A lower bound worked in full for difluorodiazirine (CF₂N₂) with C–F at 2.3 Å, (4e, 4o)

The model geometry is C2v, with these bond lengths in Å: each C–F 1.33; each C–N 1.41; N1–N2 1.24. Angle: F1–C–N1 121°. Dihedral: F1–C–N1–N2 about 107°. From there C–F1 and C–F2 are set to 2.3 Å, the pieces moving rigidly. H is the Coulomb Hamiltonian of 4 electrons in the 4 natural orbitals of a ¹A₁ CASSCF/def2-SVP solution, with 17 inner orbitals (8 a₁, 1 a₂, 4 b₁, 4 b₂) kept full.

Orbitals (C2v labels; main atomic weights):
1 (a₁): on C; C 2s 50%, C 2p 34%
2 (b₂): nonbonding; F 2p 96%
3 (a₁): σ*(C–F); F 2p 85%, C 2s 8%
4 (b₂): σ*(C–F); C 2p 79%, N 2p 13%

With E_pq = Σ_σ a†_pσ a_qσ, and leaving out the constant energy of the nuclei and inner orbitals, H = Σ h_pq E_pq + ½ Σ (pq|rs)(E_pq E_rs − δ_qr E_ps). The integrals below, rounded to whole millihartrees (mEh), define this finite model, whose lower bounds say nothing about the continuum. Those not related to them by permutation symmetry are zero.
h₁₁ = −1679, h₂₂ = −1506, h₃₃ = −1465, h₄₄ = −1279, h₁₃ = −1, h₂₄ = −17
(11|11) = 549, (22|22) = 511, (33|33) = 505, (44|44) = 541, (11|22) = 296, (11|33) = 324, (11|44) = 504, (22|33) = 505, (22|44) = 281, (33|44) = 304
(12|12) = 51, (13|13) = 67, (14|14) = 81, (23|23) = 339, (24|24) = 36, (34|34) = 43
(11|13) = 98, (11|24) = 43, (12|14) = 21, (12|23) = −123, (12|34) = 44, (13|22) = −78, (13|24) = 43, (13|33) = −64, (13|44) = 88, (14|23) = 1, (14|34) = 27, (22|24) = −74, (23|34) = −104, (24|33) = −68, (24|44) = 52

Enclose its lowest singlet energy E by a trial state and a certificate short enough to check.

Energy bounds are rounded outwards (lower ones down, upper ones up), and floors on eigenvalues and the certificate's constant are rounded down. Gaps come from the printed energies.

The determinant Φ with occupations |2200⟩ has E₀ = 2h₁₁ + 2h₂₂ + (11|11) + (22|22) + 4(11|22) − 2(12|12) = −4228. These orthogonal functions have its spin:
E₃₂²Φ/2, with coupling to Φ (23|23) = 339, lies −2h₂₂ + 2h₃₃ − (22|22) + (33|33) − 4(11|22) + 4(11|33) + 2(12|12) − 2(13|13) = 156 above it
E₃₁E₄₂Φ, with squared norm 4 and coupling to Φ 4(13|24) − 2(14|23) = 170
E₄₁²Φ/2, with coupling to Φ (14|14) = 81
E₃₁²E₄₂²Φ/4, with coupling to Φ 0
On Φ and these, H − E₀ has the lower triangle [0; 339, 156; 170, −90, 1436; 81, 0, −90, 762; 0, 81, 170, 339, 916]. The coefficients 1, −0.79, −0.1, −0.12, 0.1 give E ≤ −4228 − 497.9216/1.6885 ≤ −4522.88. Full CI, which is numerically exact, gives E ≤ −4534.885, so the correlation energy E₀ − E is 306.885 mEh.

On 4 electrons, H is a sum over pairs of K = (h + h′)/3 + v, where h and h′ act on the pair's two electrons and v is their repulsion. A singlet has on average 3 singlet and 3 triplet pairs. Each costs at least K's lowest eigenvalue for its spin (the D condition). The normalized pair 11 has 2×(−1679)/3 + 549 = −570.3, and 12 has (−1679 − 1506)/3 + 296 ± 51. Here are K's blocks, as rounded lower triangles, each with a floor on its eigenvalues that was proved by exact elimination.
Singlet 11, 13, 22, 24, 33, 44: [−570.3; 138.1, −657.0; 51.0, −173.9, −493.0; 29.7, 45.0, −112.7, −611.3; 67.0, −91.0, 339.0, −147.1, −471.7; 81.0, 38.2, 36.0, 65.5, 43.0, −311.7] ≥ −865.9
Singlet 12, 14, 23, 34: [−714.7; 58.3, −401.0; −201.3, 87.0, −146.3; 44.0, 114.7, −177.7, −567.7] ≥ −805.8
Triplet 12, 14, 23, 34: [−816.7; 16.3, −563.0; −44.7, 1.0, −824.3; 42.0, 60.7, −30.3, −653.7] ≥ −866.0
Triplet 13, 24: [−791.0; 43.0, −683.3] ≥ −806.1
So E ≥ −3×865.9 − 3×866.0 = −5195.7, a gap of 215% of the correlation energy.

Holes give the Q condition. The full shell has the Fock elements F₁₁ = −1679 + 549 + 2×296 − 51 + 2×324 − 67 + 2×504 − 81 = 919, F₂₂ = −1506 + 511 + 2×296 − 51 + 2×505 − 339 + 2×281 − 36 = 743, F₃₃ = −1465 + 505 + 2×324 − 67 + 2×505 − 339 + 2×304 − 43 = 857, F₄₄ = −1279 + 541 + 2×504 − 81 + 2×281 − 36 + 2×304 − 43 = 1280, F₁₃ = 149 and F₂₄ = −6, and the energy tr(h + F) = −2130. Its 4 holes have −F for h and the same repulsion, and form 3 singlet and 3 triplet pairs.
Singlet 11, 13, 22, 24, 33, 44: [−63.7; 68.4, −201.0; 51.0, −173.9, 15.7; 29.7, 45.0, −101.8, −357.3; 67.0, −160.7, 339.0, −147.1, −66.3; 81.0, 38.2, 36.0, 76.4, 43.0, −312.3] ≥ −476.0
Singlet 12, 14, 23, 34: [−207.0; 66.0, −148.0; −250.7, 87.0, 310.7; 44.0, 65.3, −170.0, −365.3] ≥ −442.9
Triplet 12, 14, 23, 34: [−309.0; 24.0, −310.0; 4.7, 1.0, −367.3; 42.0, 11.3, −38.0, −451.3] ≥ −476.2
Triplet 13, 24: [−335.0; 43.0, −429.3] ≥ −446.0
So E ≥ −2130 − 3×476.0 − 3×476.2 = −4986.6, a gap of 147%.

Subtracting squares first does better. Let γ_pq = ⟨E_pq⟩ and Γ_pq,rs = Σ_στ ⟨a†_pσ a†_qτ a_sτ a_rσ⟩ = Γ_qp,sr = Γ_rs,pq in a real state, so that ⟨H⟩ = Σ h_pq γ_pq + ½ Σ (pr|qs) Γ_pq,rs. ‖B‖² is ⟨B†B⟩ summed over any spin components, P†_pq = a†_p↑a†_q↓ + a†_q↑a†_p↓ (one term if p = q), and σ_pq = a†_p σ a_q with Pauli's matrices.
s₁ = ‖P†₂₃ − 0.5P†₁₂ − 0.21P†₃₄‖² = 2.5882 − 0.25γ₁₁ − 1.25γ₂₂ − 1.0441γ₃₃ − 0.0441γ₄₄ + γ₁₃ + 0.42γ₂₄ + 0.25Γ₁₂,₁₂ + 0.25Γ₁₂,₂₁ + Γ₂₃,₂₃ + Γ₂₃,₃₂ + 0.0441Γ₃₄,₃₄ + 0.0441Γ₃₄,₄₃ − Γ₁₂,₂₃ − Γ₁₂,₃₂ + 0.21Γ₁₂,₃₄ + 0.21Γ₁₂,₄₃ − 0.42Γ₂₃,₃₄ − 0.42Γ₂₃,₄₃
s₂ = ‖P†₂₂ + 0.94P†₁₁ + 0.72P†₃₃‖² = 2.402 − 0.8836γ₁₁ − γ₂₂ − 0.5184γ₃₃ + 0.4418Γ₁₁,₁₁ + 0.5Γ₂₂,₂₂ + 0.2592Γ₃₃,₃₃ + 0.94Γ₁₁,₂₂ + 0.6768Γ₁₁,₃₃ + 0.72Γ₂₂,₃₃
s₃ = ‖−0.53E₄₄ − 0.51E₁₁ − 0.19E₁₃ + 1‖² = 1 − 0.7599γ₁₁ + 0.0361γ₃₃ − 0.7791γ₄₄ − 0.1862γ₁₃ + 0.2601Γ₁₁,₁₁ + 0.0361Γ₁₃,₃₁ + 0.5406Γ₁₄,₁₄ + 0.2809Γ₄₄,₄₄ + 0.1938Γ₁₁,₁₃ + 0.2014Γ₁₄,₃₄
s₄ = ‖E₁₄ − 0.63E₂₃ − 0.56E₃₂ + 0.25E₄₁‖² = 0.0625γ₁₁ + 0.3136γ₂₂ + 0.3969γ₃₃ + γ₄₄ + 1.0625Γ₁₄,₄₁ + 0.7105Γ₂₃,₃₂ + 0.5Γ₁₁,₄₄ − 1.435Γ₁₂,₄₃ − 1.54Γ₁₃,₄₂ + 0.7056Γ₂₂,₃₃
s₅ = ‖P†₂₂ + 0.77P†₃₃ − 0.49P†₁₃ − 0.19P†₂₄‖² = 2.1453 − 0.2401γ₁₁ − 1.0361γ₂₂ − 0.833γ₃₃ − 0.0361γ₄₄ + 0.7546γ₁₃ + 0.38γ₂₄ + 0.2401Γ₁₃,₁₃ + 0.2401Γ₁₃,₃₁ + 0.5Γ₂₂,₂₂ + 0.0361Γ₂₄,₂₄ + 0.0361Γ₂₄,₄₂ + 0.29645Γ₃₃,₃₃ − 0.98Γ₁₃,₂₂ + 0.1862Γ₁₃,₂₄ − 0.7546Γ₁₃,₃₃ + 0.1862Γ₁₃,₄₂ − 0.38Γ₂₂,₂₄ + 0.77Γ₂₂,₃₃ − 0.2926Γ₂₄,₃₃
s₆ = ‖σ₂₄ − 0.89σ₁₁‖² = 2.3763γ₁₁ + 3γ₄₄ − 2.3763Γ₁₁,₁₁ − 2Γ₂₄,₂₄ − Γ₂₄,₄₂ + 1.78Γ₁₂,₁₄ + 3.56Γ₁₂,₄₁
s₇ = ‖σ₄₄ − 0.67σ₁₃ + 0.65σ₁₁‖² = 1.2675γ₁₁ + 1.3467γ₃₃ + 3γ₄₄ − 2.613γ₁₃ − 1.2675Γ₁₁,₁₁ − 0.8978Γ₁₃,₁₃ − 0.4489Γ₁₃,₃₁ − 1.3Γ₁₄,₁₄ − 2.6Γ₁₄,₄₁ − 3Γ₄₄,₄₄ + 2.613Γ₁₁,₁₃ + 1.34Γ₁₄,₃₄ + 2.68Γ₁₄,₄₃
s₈ = ‖P†₁₁ + 0.23P†₃₃ + 0.16P†₄₄ + 0.15P†₂₄‖² = 1.1235 − γ₁₁ − 0.0225γ₂₂ − 0.0529γ₃₃ − 0.0481γ₄₄ − 0.048γ₂₄ + 0.5Γ₁₁,₁₁ + 0.0225Γ₂₄,₂₄ + 0.0225Γ₂₄,₄₂ + 0.02645Γ₃₃,₃₃ + 0.0128Γ₄₄,₄₄ + 0.3Γ₁₁,₂₄ + 0.23Γ₁₁,₃₃ + 0.16Γ₁₁,₄₄ + 0.069Γ₂₄,₃₃ + 0.048Γ₂₄,₄₄ + 0.0368Γ₃₃,₄₄
s₉ = ‖P†₁₃ + 0.66P†₂₂ − 0.27P†₃₃ − 0.18P†₂₄‖² = 2.5733 − γ₁₁ − 0.468γ₂₂ − 1.0729γ₃₃ − 0.0324γ₄₄ + 0.54γ₁₃ + 0.2376γ₂₄ + Γ₁₃,₁₃ + Γ₁₃,₃₁ + 0.2178Γ₂₂,₂₂ + 0.0324Γ₂₄,₂₄ + 0.0324Γ₂₄,₄₂ + 0.03645Γ₃₃,₃₃ + 1.32Γ₁₃,₂₂ − 0.36Γ₁₃,₂₄ − 0.54Γ₁₃,₃₃ − 0.36Γ₁₃,₄₂ − 0.2376Γ₂₂,₂₄ − 0.1782Γ₂₂,₃₃ + 0.0972Γ₂₄,₃₃

In ⟨H⟩ − 191.2s₁ − 47.1s₂ − 307s₃ − 52s₄ − 217s₅ − 9.2s₆ − 15.2s₇ − 118s₈ − 5s₉, these coefficients change:
constant: −2.5882×191.2 − 2.402×47.1 − 307 − 2.1453×217 − 1.1235×118 − 2.5733×5 ≥ −1525.97
γ₁₁: −1679 + 0.25×191.2 + 0.8836×47.1 + 0.7599×307 − 0.0625×52 + 0.2401×217 − 2.3763×9.2 − 1.2675×15.2 + 118 + 5 ≈ −1225.57
γ₂₂: −1506 + 1.25×191.2 + 47.1 − 0.3136×52 + 1.0361×217 + 0.0225×118 + 0.468×5 ≈ −1006.38
γ₃₃: −1465 + 1.0441×191.2 + 0.5184×47.1 − 0.0361×307 − 0.3969×52 + 0.833×217 − 1.3467×15.2 + 0.0529×118 + 1.0729×5 ≈ −1100.78
γ₄₄: −1279 + 0.0441×191.2 + 0.7791×307 − 52 + 0.0361×217 − 3×9.2 − 3×15.2 + 0.0481×118 + 0.0324×5 ≈ −1142.91
γ₁₃: −2 − 191.2 + 0.1862×307 − 0.7546×217 + 2.613×15.2 − 0.54×5 ≈ −262.77
γ₂₄: −34 − 0.42×191.2 − 0.38×217 + 0.048×118 − 0.2376×5 ≈ −192.29
Γ₁₁,₁₁: 274.5 − 0.4418×47.1 − 0.2601×307 + 2.3763×9.2 + 1.2675×15.2 − 0.5×118 ≈ 155.97
Γ₁₂,₁₂: 296 − 0.25×191.2 = 248.2
Γ₁₂,₂₁: 51 − 0.25×191.2 = 3.2
Γ₁₃,₁₃: 324 − 0.2401×217 + 0.8978×15.2 − 5 ≈ 280.54
Γ₁₃,₃₁: 67 − 0.0361×307 − 0.2401×217 + 0.4489×15.2 − 5 ≈ 5.64
Γ₁₄,₁₄: 504 − 0.5406×307 + 1.3×15.2 ≈ 357.8
Γ₁₄,₄₁: 81 − 1.0625×52 + 2.6×15.2 = 65.27
Γ₂₂,₂₂: 255.5 − 0.5×47.1 − 0.5×217 − 0.2178×5 ≈ 122.36
Γ₂₃,₂₃: 505 − 191.2 = 313.8
Γ₂₃,₃₂: 339 − 191.2 − 0.7105×52 ≈ 110.85
Γ₂₄,₂₄: 281 − 0.0361×217 + 2×9.2 − 0.0225×118 − 0.0324×5 ≈ 288.75
Γ₂₄,₄₂: 36 − 0.0361×217 + 9.2 − 0.0225×118 − 0.0324×5 ≈ 34.55
Γ₃₃,₃₃: 252.5 − 0.2592×47.1 − 0.29645×217 − 0.02645×118 − 0.03645×5 ≈ 172.66
Γ₃₄,₃₄: 304 − 0.0441×191.2 ≈ 295.57
Γ₃₄,₄₃: 43 − 0.0441×191.2 ≈ 34.57
Γ₄₄,₄₄: 270.5 − 0.2809×307 + 3×15.2 − 0.0128×118 ≈ 228.35
Γ₁₁,₁₃: 196 − 0.1938×307 − 2.613×15.2 ≈ 96.79
Γ₁₁,₂₂: 51 − 0.94×47.1 ≈ 6.73
Γ₁₁,₂₄: 42 − 0.3×118 = 6.6
Γ₁₁,₃₃: 67 − 0.6768×47.1 − 0.23×118 ≈ 7.98
Γ₁₁,₄₄: 81 − 0.5×52 − 0.16×118 = 36.12
Γ₁₂,₁₄: 86 − 1.78×9.2 ≈ 69.62
Γ₁₂,₂₃: −246 + 191.2 = −54.8
Γ₁₂,₃₂: −156 + 191.2 = 35.2
Γ₁₂,₃₄: 86 − 0.21×191.2 ≈ 45.85
Γ₁₂,₄₁: 42 − 3.56×9.2 ≈ 9.25
Γ₁₂,₄₃: 2 − 0.21×191.2 + 1.435×52 ≈ 36.47
Γ₁₃,₂₂: −246 + 0.98×217 − 1.32×5 = −39.94
Γ₁₃,₂₄: 88 − 0.1862×217 + 0.36×5 ≈ 49.39
Γ₁₃,₃₃: −128 + 0.7546×217 + 0.54×5 ≈ 38.45
Γ₁₃,₄₂: 2 + 1.54×52 − 0.1862×217 + 0.36×5 ≈ 43.47
Γ₁₄,₃₄: 176 − 0.2014×307 − 1.34×15.2 ≈ 93.8
Γ₁₄,₄₃: 54 − 2.68×15.2 ≈ 13.26
Γ₂₂,₂₄: −148 + 0.38×217 + 0.2376×5 ≈ −64.35
Γ₂₂,₃₃: 339 − 0.72×47.1 − 0.7056×52 − 0.77×217 + 0.1782×5 ≈ 102.2
Γ₂₃,₃₄: −208 + 0.42×191.2 ≈ −127.7
Γ₂₃,₄₃: −136 + 0.42×191.2 ≈ −55.7
Γ₂₄,₃₃: −208 + 0.2926×217 − 0.069×118 − 0.0972×5 ≈ −153.13
Γ₂₄,₄₄: 104 − 0.048×118 ≈ 98.34
Γ₃₃,₄₄: 43 − 0.0368×118 ≈ 38.66
Sharing each, unrounded, among its equal moments gives new integrals, and a new K.
Singlet 11, 13, 22, 24, 33, 44: [−505.11; 6.50, −489.26; 6.73, −28.24, −426.20; 4.67, 46.43, −90.83, −393.13; 7.98, −34.75, 102.20, −108.28, −388.53; 36.12, 38.18, 36.00, 24.21, 38.66, −305.24] ≥ −511.88
Singlet 12, 14, 23, 34: [−492.58; 7.39, −366.43; −53.59, 87.00, −277.73; 41.16, 9.74, −123.74, −417.76] ≥ −511.81
Triplet 12, 14, 23, 34: [−498.98; −1.86, −496.97; −1.21, 1.00, −499.44; 4.69, −3.53, −3.95, −486.90] ≥ −500.80
Triplet 13, 24: [−500.54; 2.96, −462.23] ≥ −500.77
So E ≥ −1525.97 − 3×511.88 − 3×500.80 = −4564.01, a gap of 9.5%, and with the short trial state −4564.01 ≤ E ≤ −4522.88.

What each square buys, with the weights optimized afresh each time:
square | E ≥ with those up to it | E ≥ with all but it
s₁ | −4900 | −4783
s₂ | −4803 | −4610.3
s₃ | −4729.4 | −4689.7
s₄ | −4692.6 | −4660.1
s₅ | −4670.9 | −4672.7
s₆ | −4633.8 | −4598.7
s₇ | −4614.5 | −4627.5
s₈ | −4567.6 | −4613.7
s₉ | −4563.6 | −4567.6

A semidefinite program over all squares of aa, a†a† and a†a (DQG) certifies −4536.334 (a gap of 0.47%, in 0.02 s). Adding T1 and T2′, the sums of two squares of cubic operators whose three-electron terms cancel, gives −4534.886 (exact but for rounding).